Contact forces on a line: energy bounds for AABBC with masses 1 : 2 : 1

Particles on a continuous line, at zero total momentum, have H = Σpᵢ²/2mᵢ − Σgᵢⱼ δ(xᵢ − xⱼ), with ħ = 1, masses m_A = 1, m_B = 2 and m_C = 1, and couplings g_AA = 0, g_AB = 2, g_AC = 1, g_BB = 1 and g_BC = 0. Like particles are bosons. Bound the bottom E of the spectrum of AABBC, and test its stability.

Bounds given as decimals are rounded outwards (lower ones down, upper ones up), and decimal values of ε down. Percentages come from the printed numbers.

Pairs. If the kinetic energy is shared out as Σaᵢⱼpᵢⱼ², with pᵢⱼ conjugate to xᵢ − xⱼ, each attractive pair contributes at least −g²/4a. With μ the reduced mass, the naive a = 1/(8μ) drops the pairs' overall motion, and Hall and Post's a = (mᵢ + mⱼ)/(2μΣm) does not. Their optimized version also mixes spectators' momenta into each pᵢⱼ (particles are numbered alphabetically). Percentages are gaps to the best upper bound, relative to its size.
The attractive pairs AB, AC and BB get a = (3/16, 1/4, 1/8) and E ≥ 4 × (−16/3) + 2 × (−1) − 2 = −76/3 (170%), or a = (9/28, 2/7, 2/7) and E ≥ 4 × (−28/9) + 2 × (−7/8) − 7/8 = −1085/72 (61%). With p₁₃ = (p₁ − p₃)/2 − (49/228)p₂ − (2/19)p₄ − (7/76)p₅, p₁₅ = (p₁ − p₅)/2 + (96/355)p₂ + (22/71)(p₃ + p₄) and p₃₄ = (p₃ − p₄)/2, the shares can be a = (0.4671, 0.4118, 0.2088), rounded down, and E ≥ −10.975 (17%).

Orderings. Cut space into the orderings of the particles, and split each contact's g into shares y and y′ for the two orderings that meet there. In one ordering, give the particles numbers u that step up by y from left to right. Completing the squares |∂ᵢΨ + 2mᵢuᵢΨ|², with Σmu shifted to 0, absorbs those shares and leaves the energy ε = −2[Σmu² − (Σmu)²/Σm], so E ≥ min ε. One choice is y = g/2. Another is Barta's, 2mᵢuᵢ = −∂ᵢ ln ψ for ψ = exp(−Σκᵢⱼ|xᵢ − xⱼ|) with κ = μg, and then ε is ψ's local energy. Mirror images are counted together.
Here κ = 0 (AA), 4/3 (AB), 1/2 (AC), 1 (BB) and 0 (BC).
ordering | ε for y = g/2 | 2mu from ψ | its ε
AABBC | −38/7 | −19/6, −19/6, 5/3, 11/3, 1 | −175/12
AABCB | −20/7 | −19/6, −19/6, 5/3, 1, 11/3 | −175/12
AACBB | −2 | −19/6, −19/6, 1, 5/3, 11/3 | −175/12
ABABC | −124/7 | −19/6, −1, −1/2, 11/3, 1 | −37/4
ABACB | −82/7 | −19/6, −1, −1/2, 1, 11/3 | −37/4
ABBAC | −12 | −19/6, −1, 1, 13/6, 1 | −301/36
ABBCA | −34/7 | −19/6, −1, 1, 0, 19/6 | −379/36
ABCAB | −68/7 | −19/6, −1, 0, 1/2, 11/3 | −35/4
ABCBA | −4 | −19/6, −1, 0, 1, 19/6 | −379/36
ACABB | −12 | −19/6, 0, −13/6, 5/3, 11/3 | −137/12
ACBAB | −89/7 | −19/6, 0, −1, 1/2, 11/3 | −35/4
BAABC | −68/7 | −11/3, −1/2, −1/2, 11/3, 1 | −269/36
BAACB | −38/7 | −11/3, −1/2, −1/2, 1, 11/3 | −269/36
BABAC | −159/7 | −11/3, −1/2, 1, 13/6, 1 | −79/12
BACAB | −19 | −11/3, −1/2, 0, 1/2, 11/3 | −251/36
BBAAC | −54/7 | −11/3, −5/3, 13/6, 13/6, 1 | −37/4
Halving is limited by BABAC, where u = (0, 1, 2, 3, 7/2) and E ≥ −2[121/4 − (23/2)²/7] = −159/7 (142%). Barta's choice is limited by AABBC, and gives E ≥ −175/12 (55%).

Best shares. Maximizing min ε, with y + y′ ≥ g at each contact, is a convex problem, whose solution is rounded here. The last column compares its multipliers with the orderings' probabilities in the best one-term trial state, each rounded so that they add up to 1.
ordering | y | ε | probability
AABBC | 0, 1.531, 0.5, −0.292 | −9.481 | 0.109 / 0.087
AABCB | 0, 1.574, 0.152, 0.292 | −9.476 | 0.035 / 0.029
AACBB | 0, 1.693, −0.152, 0.5 | −9.481 | 0.032 / 0.026
ABABC | 1.031, 0.469, 0.922, −0.327 | −9.489 | 0.113 / 0.110
ABACB | 1.051, 0.426, 0.625, 0.327 | −9.484 | 0.036 / 0.037
ABBAC | 1.187, 0.5, 1.078, −0.467 | −9.479 | 0.139 / 0.151
ABBCA | 1.287, 0.5, −0.257, 1.467 | −9.487 | 0.071 / 0.065
ABCAB | 1.135, 0.263, 0.375, 0.761 | −9.480 | 0.038 / 0.039
ABCBA | 1.239, 0.257, 0.257, 1.239 | −9.481 | 0.026 / 0.025
ACABB | 1.196, −0.693, 1.296, 0.5 | −9.480 | 0.049 / 0.042
ACBAB | 1.361, −0.263, 0.704, 0.713 | −9.485 | 0.053 / 0.050
BAABC | 0.969, 0, 1.1, −0.331 | −9.475 | 0.076 / 0.084
BAACB | 0.949, 0, 0.787, 0.331 | −9.480 | 0.025 / 0.028
BABAC | 0.813, 0.571, 0.9, −0.361 | −9.484 | 0.097 / 0.116
BACAB | 0.865, 0.213, 0.213, 0.865 | −9.479 | 0.013 / 0.015
BBAAC | 0.5, 1.429, 0, −0.196 | −9.479 | 0.088 / 0.096
So E ≥ −9.489, and with six decimals in y, E ≥ −9.482 (1.0%, 0.1 s).

Upper bounds. The state exp(−Σ c × gap between neighbours) is continuous if each rate c depends only on the two groups that the gap separates, and an ordering then has weight Π1/c, as does its mirror image.
Barta's ψ has c = 19/6 (A|ABBC), 11/3 (B|AABC), 1 (C|AABB), 19/3 (AA|BBC), 25/6 (AB|ABC), 19/6 (AC|ABB), 16/3 (BB|AAC) and 14/3 (BC|AAB), and the weighted mean of its ε gives E ≤ −9.192. Rates (3, 3.9, 1.3, 5.7, 4.5, 3.5, 5.4, 4.8) give −9.338, and a sum of six such terms gives −9.384 (9.0 s).

Result. The same method bounds the fragments, whose energies are the break-up thresholds. For the whole cluster, −9.482 ≤ E ≤ −9.384. The thresholds obey E(AABB) ≥ −8.348, E(ABBC) ≥ −4.602, E(ABB) + E(AC) ≥ −4.467 and E(AABC) ≥ −3.685, and the rest are no lower than the last, so AABBC is stable by at least 1.0.